A one-dimensional complex A₂B with contact forces

The real line holds two bosons A of mass 9 and charge −1 and one particle B of mass 5 and charge 4. H = Σpᵢ²/2mᵢ + Σgᵢⱼδ(xᵢ − xⱼ) over three pairs (ħ = 1), with the charges' products g(AA) = 1 and g(AB) = −4. Is A₂B stable, and where is the bottom E of its spectrum?

Decimal bounds, including those on the margin of stability, are rounded outwards (lower ones down, upper ones up). Percentages come from the printed bounds.

A pair of reduced mass μ has the cusp exp(−κ|x|), with κ = −μg: κ(AA) = −1 × 9/2 = −9/2 and κ(AB) = 4 × 45/14 = 90/7. So AB is bound at −½ × 90/7 × 4 = −180/7.

Hall–Post: the internal kinetic energy is the sum of the pairs' relative ones with weights (mᵢ + mⱼ)/23, and each weight divides that pair's energy. Dropping the AA repulsion leaves E ≥ −2 × (180/7)/(14/23) = −4140/49 ≥ −84.4898.

Barta: E is at least the least Hψ/ψ of any positive ψ. The product ψ of the three cusps cancels every δ, and decays in each gap at the rate a = Σκ of the pairs spanning it. With vᵢ = −∂ᵢ ln ψ/mᵢ, the two orderings up to reflection have
ordering | a | v | Hψ/ψ = −Σ½mv² | probability
AAB | 117/14, 180/7 | −13/14, −27/14, 36/7 | −1521/392 − 6561/392 − 3240/49 = −17001/196 | 13/33
ABA | 117/14, 117/14 | −13/14, 0, 13/14 | −1521/392 − 1521/392 = −1521/196 | 20/33
The least value, in AAB, proves E ≥ −17001/196 ≥ −86.7398. The probabilities go as 1/Πa, halved for ABA with no separate mirror image, and averaging gives E ≤ −11973/308 ≤ −38.8733.

The v need not be a gradient. Squaring ∂ᵢ + mᵢvᵢ proves E ≥ −max Σ½mv² whenever the separation speeds of two neighbours, before and after their exchange, add up to at least −2g: −2 for AA and 8 for AB. The optimum rounds to this, with v reversed and negated in mirror images.
ordering | v | Σ½mv²
AAB | −0.6, −1.6, 3.98 | 52.741
ABA | −2.42, 0, 2.42 | 52.7076
In AAB, for instance, AA has 2 × (−1) = −2 and AB has 5.58 + 2.42 = 8 with ABA. Hence E ≥ −52.741.

For an upper bound, let the rate in a gap depend freely on the two groups that it separates: a = 13.7 for A–AB and 22.8 for B–A₂.
ordering | probability | v | Σ½mv² | contacts Σga
AAB | 0.5458 | −137/90, −91/90, 4.56 | 67.01 | 13.7 − 91.2 = −77.5
ABA | 0.4542 | −137/90, 0, 137/90 | 20.85 | −54.8 − 54.8 = −109.6
The unrounded entries give E ≤ −46.0313, and sums of 3, 8 and 24 such functions, with identical particles told apart and then symmetrized, give −47.4248, −47.7956 and −47.8397 (0.59 s).

Against E ≤ −47.8397, relative gaps are 77% for Hall–Post, 81% for Barta and 10% for the unrounded v, whose bound is −52.7304 (6 ms). Dropping the AA repulsion lowers that to −58.244. Uncertified, the optimum's multipliers (and the trial state) give probability 0.687 (0.588) to AAB and 0.313 (0.412) to ABA, while ⟨δ⟩ is 3.73 (6.66) for AA and 13.65 (12.79) for AB.

Thresholds are −180/7 for A + AB and 0 for B + A₂. So A₂B is stable, by at least 22.1254 and at most 27.0162, against A + AB.